Bounds on ground-state correlations in the spinless t–V model on a chain with hexagons and five sites per cell at n = 1/2

Spinless fermions move on an infinite one-dimensional lattice with sites A, B, C, D and E in each cell. Each cell's bonds, with the far end's cell offset in brackets, are of four types:
  α: A–E, B–E
  β: C–E, D–E
  γ: A–C(1), D–B(1)
  δ: B–A(1)
Coordination numbers are 3 for A and B, 2 for C and D, and 4 for E.

  H = Σ_bonds [−t T_ij + V q_i q_j],

with T_ij = c†_i c_j + h.c. and q_i = n_i − ½. Here t = 1 and V = −1. There are n = 1/2 fermions per site, or 5/2 per cell, and e is the ground-state energy per site. What can be proved about ⟨q(A0) q(E0)⟩ and ⟨T(A0,E0)⟩ and about other local means, in any ground state averaged over the translations and point symmetries of H? Sites are named by position, so B1 is site B of cell 1.

Bounds and proved ranges are rounded outwards (lower ends down, upper ends up). Percentages and ratios come from the printed numbers.

Averaging also over the particle–hole symmetry changes none of the means bounded here. The state's expectation values (moments) have the given density, and obey four more kinds of constraint. Minimizing and maximizing a mean over all symmetric moments that do so is a semidefinite program, whose dual certifies the range.

Positivity: ⟨O†O⟩ ≥ 0 for every O on one bond, and for all linear combinations of the following. Operators are taken from windows: those of radius 0 to 5, counted in bonds, around the site E0 hold 1, 5, 11, 17, 23 and 29 sites. The largest supplies c_i. That of radius 3 supplies n_i; c†_i c_j; c_i c_j; q_i c_j. Here a pair i, j is a bond. Adjoints are included. Positivity is also imposed for all O on the sites A0 B0 E0 A1 C1 E1. These involve 636 moments and give e ≥ −0.6730.

Energy: a ground state lies below every trial state. Uncorrelated sites, filled at random, have energy 0. A Hartree–Fock state with about equal densities on equivalent sites gives e ≤ −0.6409. Matrix-product states of bond dimension 16, 40 and 100 give e ≤ −0.6501, −0.6545 and −0.6551. So the moments' energy is held below −0.6551.

Stationarity: ⟨[H, O]⟩ = 0 for every number-conserving O. A search among O of low degree gave 16 independent equations with no new moments, raising the bound to −0.6717.

Stability: the state is a ground state of H − μN for some chemical potential μ, so ⟨O†[H − μN, O]⟩ ≥ 0. This is imposed for linear combinations of one-site operators from the window of radius 3. Particle–hole symmetry allows μ = 0, so they may add or remove particles. For Hermitian O it is the sum rule ⟨[O, [H, O]]⟩ ≥ 0:
  O = q(A1) gives ⟨T(A1,E1)⟩ + ⟨T(A1,C2)⟩ + ⟨T(B0,A1)⟩ ≥ 0.

The table has the proved ranges as constraints are added, and then as some are weakened again.
constraints | ⟨q(A0) q(E0)⟩ | ⟨T(A0,E0)⟩ | seconds
single bonds and energy | −0.250 to 0.250 | −0.325 to 1.000 | <0.1
positivity and energy | −0.071 to 0.048 | 0.261 to 0.548 | 2
+ stationarity | −0.062 to 0.042 | 0.307 to 0.484 | 2
+ stability | −0.062 to 0.042 | 0.307 to 0.484 | 2
all four, with the mean-field ceiling −0.6409 | −0.080 to 0.061 | 0.264 to 0.510 | 2
no energy ceiling | −0.097 to 0.146 | 0.165 to 0.542 | 2
no energy ceiling and no stability | −0.250 to 0.250 | −0.700 to 0.698 | 1
For ⟨q(A0) q(E0)⟩, stationarity narrows the range by 13%. With no ceiling it is 2.3 times as wide, and there stability cuts 51% of the range. For ⟨T(A0,E0)⟩, stationarity narrows the range by 38%. With no ceiling it is 2.1 times as wide, and there stability cuts 73% of the range.

With all constraints, the proved ranges are these, beside uncertified values.
mean | bonds apart | proved range | best trial state | mean field
⟨T(A0,E0)⟩ | 1 | 0.307 to 0.484 | 0.442 | 0.453
⟨T(B0,A1)⟩ | 1 | 0.317 to 0.593 | 0.456 | 0.458
⟨T(C0,E0)⟩ | 1 | 0.389 to 0.569 | 0.489 | 0.499
⟨T(A0,C1)⟩ | 1 | 0.518 to 0.726 | 0.660 | 0.676
⟨q(A0) q(E0)⟩ | 1 | −0.062 to 0.042 | −0.030 | −0.051
⟨q(B0) q(A1)⟩ | 1 | −0.092 to 0.044 | −0.031 | −0.052
⟨q(C0) q(E0)⟩ | 1 | −0.077 to 0.033 | −0.039 | −0.062
⟨q(A0) q(C1)⟩ | 1 | −0.129 to −0.020 | −0.095 | −0.114
⟨q(A0) q(D0)⟩ | 2 | −0.085 to 0.081 | −0.008 | 0.000
⟨q(B0) q(C2)⟩ | 2 | −0.096 to 0.066 | −0.016 | 0.000
⟨q(B0) q(E1)⟩ | 2 | −0.068 to 0.067 | −0.006 | 0.000
⟨q(A0) q(C0)⟩ | 2 | −0.080 to 0.075 | −0.006 | 0.000
⟨q(A0) q(B0)⟩ | 2 | −0.085 to 0.085 | −0.005 | 0.000
⟨q(C0) q(D0)⟩ | 2 | −0.114 to 0.106 | −0.008 | 0.000
⟨q(D0) q(E1)⟩ | 2 | −0.082 to 0.062 | −0.015 | 0.000
⟨q(A0) q(E1)⟩ | 2 | −0.062 to 0.031 | −0.015 | 0.000

The ranges prove, for instance, ⟨T(A0,C1)⟩ > ⟨T(A0,E0)⟩. They exclude none of the mean-field values. The energy itself is known to 2.5% of the 0.6551 gained over the uncorrelated sites: −0.6717 ≤ e ≤ −0.6551.